Stark shift of difluoro(methyl)silane at 60 kV/cm

Treat difluoro(methyl)silane (SMILES C[SiH](F)F) as a rigid rotor with principal axes a, b and c, ignoring nuclear spin. Its calculated dipole (B3LYP/def2-SVPD) is 2.28 D along the a axis, 0.1 D along the b axis and 0.79 D along the c axis. With no angular momentum about the field, a state is a function of the field's direction n = (x, y, z) in the frame (a, b, c). In GHz, with its rounded rotational constants, a coupling of 0.5034 per D·kV/cm and L = −i n×∇ on the unit sphere,

H = 6.55 L_x² + 5.95 L_y² + 3.63 L_z² − 68.9x − 3y − 23.9z.

Bound its lowest eigenvalue E, and how well 60 kV/cm orients the dipole. All claims are about this model, not about experiment.

Bounds, including derived ones and any figure marked "at least", are rounded outwards (lower ones down, upper ones up), and the field term's minimum is rounded down. Gaps and percentages come from the printed bounds.

The field term alone gives E ≥ −72.9892. To use the kinetic energy, take Barta's bound E ≥ min Hψ/ψ with ψ = exp(k·n). The linear part of this local energy is (9.58k_x − 68.9)x + (10.18k_y − 3)y + (12.5k_z − 23.9)z, and the rest is −6.55(n×k)_x² − 5.95(n×k)_y² − 3.63(n×k)_z². Cancelling the linear part, with k ≈ (7.19, 0.295, 1.91), proves E ≥ −331, worse than before. The better choice k = (2.15, 0.1, 0.684) has

Hψ/ψ ≈ −48.303x − 1.982y − 15.35z − 2.82x² + 1.561xy + 17.5xz − 19.844y² + 0.896yz − 27.569z².

Add 30.37(x² + y² + z² − 1), which is zero, and complete the squares:

27.55(x + 0.02833y + 0.3176z − 0.8766)² + 10.5(y + 0.01905z − 0.02921)² + 0.01772(z + 0.08696)² − 51.551.

Done in exact fractions, this gives E ≥ −51.56.

From above, k = (2.6, 0.1, 0.8) has |⟨n⟩| = coth 2|k| − 1/(2|k|) = 0.816358, with |k| = 2.72213, and energy (0.816358/2.72213)(4.79·2.6² + 5.09·0.1² + 6.25·0.8² − 68.9·2.6 − 3·0.1 − 23.9·0.8). Hence E ≤ −48.62.

For a convergent ladder, keep the spherical harmonics up to J, and within the rest replace the field term by its minimum, about −72.9892. That lowers H and leaves only shell J + 1 coupled; higher shells lie above 3.63(J + 2)(J + 3) − 72.9892. At J = 0 the coupled levels solve E = −68.9²/[3(−63.41 − E)] − 3²/[3(−62.81 − E)] − 23.9²/[3(−60.49 − E)], and the bound is the least of all these.

J | lower | Ritz (upper) | gap/|E| | time
0 | −85 | 0 | 174% | 7 ms
1 | −70 | −37 | 68% | 6 ms
2 | −53.8 | −46.7 | 15% | 7 ms
3 | −49.01 | −48.53 | 0.98% | 9 ms
4 | −48.757 | −48.735 | 0.045% | 8 ms
5 | −48.74832 | −48.74774 | 0.0012% | 30 ms
6 | −48.748144 | −48.748133 | 2.3×10⁻⁵% | 10 ms
7 | −48.748142 | −48.748141 | 2.1×10⁻⁶% | 20 ms

So the exponentials miss E by 5.8% from below and 0.26% from above, and the ladder passes them at J = 3 and J = 4. Second-order perturbation theory, −(68.9²/9.58 + 3²/10.18 + 23.9²/12.5)/3 = −181, is too low by at least 130. Harmonic libration about the field, with quanta 23.99 and 29.47, gives half their sum less 72.9892, or −46.26, too high by at least 2.4. Taken alone, the dipole along a gives [−45.745, −45.744], the dipole along b gives [−0.28878, −0.28877] and the dipole along c gives [−9.9573, −9.9572]; their sum is too low by at least 7.2.

E is concave in the field, and its slope against the relative field is −√(68.9² + 3² + 23.9²)⟨cos⟩, for the angle between dipole and field. At 59.4 and 60.6 kV/cm it is at least −48.15269 and −49.34428, against at most −48.74814 midway. So (−48.15269 + 48.74814)/0.01 ≤ √(68.9² + 3² + 23.9²)⟨cos⟩ ≤ (−48.74814 + 49.34428)/0.01, and for difluoro(methyl)silane ⟨cos⟩ lies in [0.81580, 0.81676]. The last Ritz state has ⟨n⟩ = (0.779, 0.033, 0.242), uncertified, for a dipole along (0.944, 0.041, 0.327). The next eigenvalue of this H, 9.58 above E without a field, lies in [−23.09754, −23.09752] by the last row's matrices, which is 25.6506 to 25.6507 above it.

Gaps and ratios use the printed bounds unless stated. Intermediate decimals and uncertified values are each rounded from full precision. The comparisons with E use the table's best bounds, which are tighter than the worked exponentials'.